A Delsarte–Yudin test of a cyclic code of length 8 and dimension 5 over GF(3) as a ground state of 1/r⁴ on S¹⁵

N = 243 classical particles lie on the unit sphere in ℝ¹⁶, and r is the chord between two. The energy E sums 1/r⁴ over all 29403 pairs, and E₀ is its minimum. The candidate is the sequences of length 8 over GF(3) that obey the linear recurrence with characteristic polynomial z⁵ + z⁴ + z³ + 2z² + 1, with each symbol replaced by a vertex of an equilateral triangle centred at 0 and the whole vector normalized.

Bounds are rounded outwards (lower ones down, upper ones up). Unlike other decimals, differences from a bound (also as percentages) use its printed value.

Words that differ in w places have the inner product 1 − (3/16)w. The code is linear, and listing it gives each word's partners as 16 at w = 3, 60 at w = 4, 48 at w = 5, 64 at w = 6, 48 at w = 7, 6 at w = 8.

With t = x·y = 1 − r²/2, a pair has f(t) = 1/(2 − 2t)². The zonal polynomials of S¹⁵ are P₁ = t, P₂ = (16t² − 1)/15, P₃ = (6t³ − t)/5, P₄ = (120t⁴ − 36t² + 1)/85, P₅ = (88t⁵ − 40t³ + 3t)/51, … Decimals are calculated from unrounded values, and then rounded.
t | partners n | f | P₂ | P₃ | P₄ | P₅
−1/2 | 6 | 1/9 | 1/5 | −1/20 | −1/170 | 1/68
−5/16 | 48 | 64/441 | 3/80 | 53/2048 | −11233/696320 | 915/2228224
−1/8 | 64 | 16/81 | −1/20 | 29/1280 | 239/43520 | −409/69632
1/16 | 48 | 64/225 | −1/16 | −25/2048 | 83/8192 | 457/131072
1/4 | 60 | 4/9 | 0 | −1/32 | −5/544 | 9/2176
7/16 | 16 | 64/81 | 11/80 | 133/10240 | −12241/696320 | −0.012286
So E/N = ½ Σ n f = 3633451/99225. The candidate's structure factors S_k = 1 + Σ n P_k are S₁ = 0, S₂ = 0, S₃ = 729/640, S₄ = 1701/8704, S₅ = 132435/139264, so it's a 2-design. Any configuration's S_k are sums of squares, and for h = Σ c_k P_k,
2E/N = 243c₀ − h(1) + Σ n (f − h) + Σ_(k≥1) c_k S_k.
A bound needs h ≤ f and c₁, c₂, … ≥ 0.

In an ideal 4-design, the 242 partners would have Σt = −1, Σt² = 227/16, Σt³ = −1, Σt⁴ = 49/32. Radau quadrature puts them at −1 and the roots of 3798t² + 58t − 211, that is at −1, −0.2435, 0.2282, with weights 0.78, 117.16, 124.05. Let h touch f nearby. The divided differences of f at −1, −1/4, −1/4, 1/4, 1/4 are
order 0: 1/16, 4/25, 4/25, 4/9, 4/9
order 1: 13/100, 32/125, 128/225, 32/27
order 2: 21/125, 704/1125, 832/675
order 3: 412/1125, 4096/3375
order 4: 2288/3375
Newton's products expand as
t + 1 = 1 + P₁
(t + 1)(t + 1/4) = 5/16 + (5/4) P₁ + (15/16) P₂
(t + 1)(t + 1/4)² = 5/32 + (35/48) P₁ + (45/32) P₂ + (5/6) P₃
(t + 1)(t + 1/4)²(t − 1/4) = 5/768 + (25/192) P₁ + (117/256) P₂ + (25/24) P₃ + (17/24) P₄
So h = 1987/6480 + (1408/2025) P₁ + (2947/3000) P₂ + (2048/2025) P₃ + (4862/10125) P₄. The slack f − h = (16/3375)(t + 1)(t + 1/4)²(t − 1/4)²(173 − 143t)/(1 − t)² is nonnegative on [−1, 1). Hence E₀/N ≥ (243c₀ − h(1))/2 = (243 × 1987/6480 − 4171/1200)/2, and
35.51 ≤ E₀/N ≤ 36.62.

These bounds differ by 1.11, which is 59% of the 1.88 saved over random positions. Of the slack, 2.5% comes from t = −1/2, 1.1% from t = −5/16, 4.0% from t = −1/8, 7.0% from t = 1/16, 28.7% from t = 7/16, 52.4% from S₃ and 4.3% from S₄. The candidate is not a ground state: numerical descent reaches a verified E/N ≤ 35.75, which is below the candidate's E/N by 0.868, or 78% of the gap. So 35.51 ≤ E₀/N ≤ 35.75.

Lower degrees give 30.0 (degree 1, contacts at −0.004), 32.3 (degree 2, contacts at −1, 0.055) and 35.3 (degree 3, contacts at −0.277, 0.211).